A ground-state bootstrap for a spin-½ chain with XIZ, ZX and X terms

Each site n ∈ ℤ has a spin ½, with Pauli matrices Xₙ, Yₙ, Zₙ, and

H = Σₙ [−XₙZₙ₊₂ − 0.5 ZₙXₙ₊₁ + 0.5 Xₙ].

Without a trial state, bound ⟨Xₙ⟩ and the energy per site, e, in every translation-invariant ground state.

Bounds are rounded outwards (lower ones down, upper ones up). Widths and percentages come from the printed bounds.

A ground state is stationary and no local operator A can lower its energy, so ⟨[H, A]⟩ = 0 and ⟨A†[H, A]⟩ ≥ 0. Here

[H, Xₙ] = 2i(−0.5YₙXₙ₊₁ − Xₙ₋₂Yₙ),
[H, Yₙ] = 2i(0.5Zₙ − 0.5Zₙ₋₁Zₙ + 0.5XₙXₙ₊₁ + Xₙ₋₂Xₙ − ZₙZₙ₊₂),
[H, Zₙ] = 2i(−0.5Yₙ + 0.5Zₙ₋₁Yₙ + YₙZₙ₊₂).

A semidefinite program over locally translation-invariant density matrices on four spins gives only ⟨Xₙ⟩ ≥ −1. Each line adds one equation, or the real part of one inequality, rescaled and with its strings translated to the origin. It was picked for its gain and brevity, from up to 12 violated ones tried at that step. Its value at the previous optimum and the program's new bound follow. Any last steps that gained almost nothing are left out.
- A = Y₁: ⟨Z₁ + X₁X₂ − Z₁Z₂ + 2X₁X₃ − 2Z₁Z₃⟩ = 0 (was 3.00), and now ⟨Xₙ⟩ ≥ −0.780.
- A = Y₁Z₂: ⟨Y₁Y₂ − Z₁Z₂ + 3Z₁Z₂Z₃ − 2Y₁Y₂Z₄ − 2X₁X₃Z₄⟩ = 0 (was −0.55), and now ⟨Xₙ⟩ ≥ −0.775.

Starting afresh from ⟨Xₙ⟩ ≤ 1:
- A = Y₁: ⟨Z₁ + X₁X₂ − Z₁Z₂ + 2X₁X₃ − 2Z₁Z₃⟩ = 0 (was 3.00), and now ⟨Xₙ⟩ ≤ 0.780.
- A = X₁Y₂ + 2Y₁X₂ + 2iY₁Y₂: ⟨45X₁ − 16X₁Z₂ − 25Z₁X₂ − 62X₁Z₃ − 4Z₁X₃ − 8X₁Z₄ + 24X₁Z₂Z₃ + 8Z₁X₂Z₃ + 4Z₁Z₂X₃ + 8Z₁X₂Z₄ + 16X₁Z₃Z₄⟩ ≤ 0 (was 106.36), and now ⟨Xₙ⟩ ≤ 0.644.
- A = Z₁Y₂X₃: ⟨Y₁Y₂X₃ − Z₁Z₂X₃ − 2X₁Z₂X₃X₄ + 2Z₁Z₂X₃Z₄⟩ = 0 (was −0.70), and now ⟨Xₙ⟩ ≤ 0.626.
- A = Z₁ − iY₁X₂ + Y₁Y₂: ⟨8X₁ + X₁Z₂ − 6Z₁X₂ − 16X₁Z₃ + 2Z₁X₃ − 3X₁X₂X₃ + 4X₁Z₂Z₃ + 2Z₁X₂Z₃ + 2X₁Z₂Z₄ + 2X₁Y₃Y₄ + 4X₁Z₃Z₄⟩ ≤ 0 (was 1.33), and now ⟨Xₙ⟩ ≤ 0.618.

Starting afresh from e ≤ 1.263:
- A = 2Z₁Y₂ − iZ₁Z₂: ⟨5X₁ − 6Z₁ + 2X₁X₂ − 7Z₁X₂ − 14X₁Z₃ − 4X₁X₂Z₃ − 2Z₁X₂X₃⟩ ≤ −2 (was 23.25), and now e ≤ 0.293.
- A = 2Y₁ + iZ₁ − Y₁X₂: ⟨4X₁ + 8Z₁ − 2X₁X₂ − 2X₁Z₂ − 6Z₁X₂ − 12X₁Z₃ − Z₁X₃ + 4X₁X₂Z₃ + 2Z₁X₂X₃ + 4X₁Z₃X₄⟩ ≤ 2 (was 14.46), and now e ≤ 0.155.
- A = Y₂ − iZ₂ + 2iZ₁Z₂: ⟨14X₁ − 10Z₁ − 15Z₁X₂ − 22X₁Z₃ + 8Z₁Z₄ + 8Z₁X₂Z₄⟩ ≤ −6 (was 9.03), and now e ≤ 0.086.

The state may be averaged over complex conjugation and over the Pauli strings that commute with H, which settles many equations. With the remaining ones that fit the window (for single strings A within it), and the inequalities of all A on k adjacent spins, the bounds are as follows. Widths are those of e, relative to the estimate |e| ≈ 1.175 from the trial state below.

spins | k | equations | ⟨Xₙ⟩ | e | width / |e| | time
3 | 1 | 1 | −0.778 to 0.629 | −1.267 to 0.001 | 108% | 0.08 s
4 | 2 | 6 | −0.772 to 0.609 | −1.263 to −0.091 | 99.7% | 0.2 s
5 | 3 | 29 | −0.753 to 0.534 | −1.1780 to −0.456 | 61% | 2 s
6 | 3 | 121 | −0.744 to 0.515 | −1.178 to −0.466 | 61% | 24 s

A matrix-product state of bond dimension 32 has ⟨Xₙ⟩ = −0.7395 and proves e ≤ −1.175. On five spins:

conditions | ⟨Xₙ⟩
equations only | −0.753 to 0.753
equations, k = 1 | −0.753 to 0.588
equations, k = 2 | −0.753 to 0.573
equations, k = 3 | −0.753 to 0.534
e ≤ −1.175 only | −0.781 to −0.653
equations, k = 3, e ≤ −1.175 | −0.743 to −0.717

The interval from commutators, of width 1.287, is 10 times wider than the one from the trial energy, of width 0.128. On five spins positivity alone gives e ≥ −1.1844, and commutators raise that to −1.1780, closing about 68% of its gap to −1.175. Without a trial state, the best bounds are −0.744 ≤ ⟨Xₙ⟩ ≤ 0.515 and −1.178 ≤ e ≤ −0.466. They come from the first table's row for six spins. The programs' certificates are not printed.